Bounds from concavity in the Hubbard model on the Shastry–Sutherland lattice at n = 1

Spin-½ electrons move on an infinite two-dimensional lattice with sites A, B, C and D in each cell. Each cell's bonds, with the far end's cell offset in brackets, are of two types:
  α (sides): A–B, A–C, B–D, C–D, B–A(1,0), D–C(1,0), C–A(0,1), D–B(0,1), with t = 1
  β (dimers): A–D, B–C(1,−1), with t = 1.4
Each site has five bonds.

  H = −Σ_bonds t T_ij + Σ_sites U d_i,

with T_ij = Σ_σ (c†_iσ c_jσ + h.c.), n_i = n_i↑ + n_i↓ and d_i = n_i↑ n_i↓. Here U = 1. There is n = 1 electron per site, and e is the ground-state energy per site. Let x = 1.4 be the hopping on the β bonds. What do energy bounds at other values of x prove about w = ⟨∂H/∂x⟩ per site, in any ground state at x = 1.4?

Bounds on e and w are rounded outwards (lower ones down, upper ones up). Gaps come from the printed numbers.

Here w = −0.5⟨T_ij on β bonds⟩, averaged over equivalent terms. The ground state at x = 1.4 is a trial state at any other x, so e(x) ≤ e(1.4) + (x − 1.4)w. A lower bound at a larger x therefore limits w from below, and one at a smaller x from above.

Lower bounds come from Anderson's argument. In a symmetry-averaged state equivalent terms have equal means, so one cell of H − μ Σ n_i has the same mean as any cluster operator h with the same total coefficient for each type of term. That mean is at least the lowest level of h over all particle numbers. All sites are equivalent. The coefficients are optimized on the sites A00 B00 C00 D00, and then on B01 C10 A11 B11 C11 D11 B12 C21, there with T_ij and S_i·S_j allowed on further pairs (S_i the spin at i), in 9 s a point. Sites are named by position, so B10 is site B of cell (1,0). Upper bounds are from mean-field states or strips in matrix-product states of bond dimension up to 64. The gap between the two is given relative to the energy that the upper bound gains over uncorrelated sites, filled at random so as to minimize just the on-site terms. These have energy 0.

At x = 1.4, with sites numbered from 1 as listed, the coefficients on four sites, at μ = 1.83, round to
  h = −8(T_12 + T_13 + T_24 + T_34)/4 − 2.8 T_14 + 3.15(d_1 + d_4)/2 + 0.85(d_2 + d_3)/2 − 6.82(n_1 + n_4)/2 − 0.5(n_2 + n_3)/2.
With 0, 1, 2, … electrons the lowest levels are about 0.00, −8.22, −15.96, −16.167, −16.166, −16.151, −15.36, −13.08, −10.64. The proved minimum gives e ≥ [−16.1669 + 1.83 × 4]/4 ≥ −2.212.

At x = 2.8, the coefficients on four sites, at μ = 3.27, round to
  h = −8(T_12 + T_13 + T_24 + T_34)/4 − 5.6 T_14 + 3.63(d_1 + d_4)/2 + 0.37(d_2 + d_3)/2 − 12.88(n_1 + n_4)/2 − 0.2(n_2 + n_3)/2.
The levels are about 0.00, −13.26, −25.79, −25.878, −25.880, −25.879, −24.99, −23.61, −22.16. The proved minimum gives e ≥ [−25.8799 + 3.27 × 4]/4 ≥ −3.200.

The table's other lower bounds, including all those on 8 sites, come from separate certificates that are not shown. Unless stated otherwise, what follows uses the better lower bound in each row.
x | lower bound, 4 sites | lower bound, 8 sites | upper bound | gap
0 | −1.825 | −1.654 | – | –
0.35 | −1.838 | −1.685 | – | –
0.7 | −1.909 | −1.777 | −1.512 | 18%
1.05 | −2.037 | −1.922 | – | –
1.4 | −2.212 | −2.111 | −1.847 | 14%
2.1 | −2.663 | −2.582 | – | –
2.8 | −3.200 | −3.129 | −2.906 | 7.7%
4.2 | −4.409 | −4.297 | – | –
5.6 | −5.702 | −5.589 | – | –

The chords from x = 1.4 are:
  to 0: w ≤ (−1.847 + 1.654)/1.4 ≤ −0.137
  to 0.35: w ≤ (−1.847 + 1.685)/1.05 ≤ −0.154
  to 0.7: w ≤ (−1.847 + 1.777)/0.7 ≤ −0.100
  to 1.05: w ≤ (−1.847 + 1.922)/0.35 ≤ 0.215
  to 2.1: w ≥ (−2.582 + 1.847)/0.7 ≥ −1.050
  to 2.8: w ≥ (−3.129 + 1.847)/1.4 ≥ −0.916
  to 4.2: w ≥ (−4.297 + 1.847)/2.8 ≥ −0.875
  to 5.6: w ≥ (−5.589 + 1.847)/4.2 ≥ −0.891
So −0.875 ≤ w ≤ −0.154, from x = 4.2 and 0.35. The trial state has −0.588 (uncertified). With four sites the range is −0.915 to −0.015. The short chord to 2.1 is not the best, and over so small a step the gap 0.264 amounts to 0.38 in w.

At x = 0.7 the best chords go to 2.1 and 0: w ≥ (−2.582 + 1.512)/1.4 ≥ −0.765 and w ≤ (−1.512 + 1.654)/0.7 ≤ 0.203, against −0.358 in the trial state.
At x = 2.8 the best chords go to 5.6 and 1.4: w ≥ (−5.589 + 2.906)/2.8 ≥ −0.959 and w ≤ (−2.906 + 2.111)/1.4 ≤ −0.567, against −0.872 in the trial state.
These two ranges overlap, so they do not prove that w changes at all. Concavity also fills in the table: e(1.75) is at least the average of −2.111 and −2.582, so at least −2.347, and at most −1.847 + 0.35 × (−0.154) ≤ −1.900.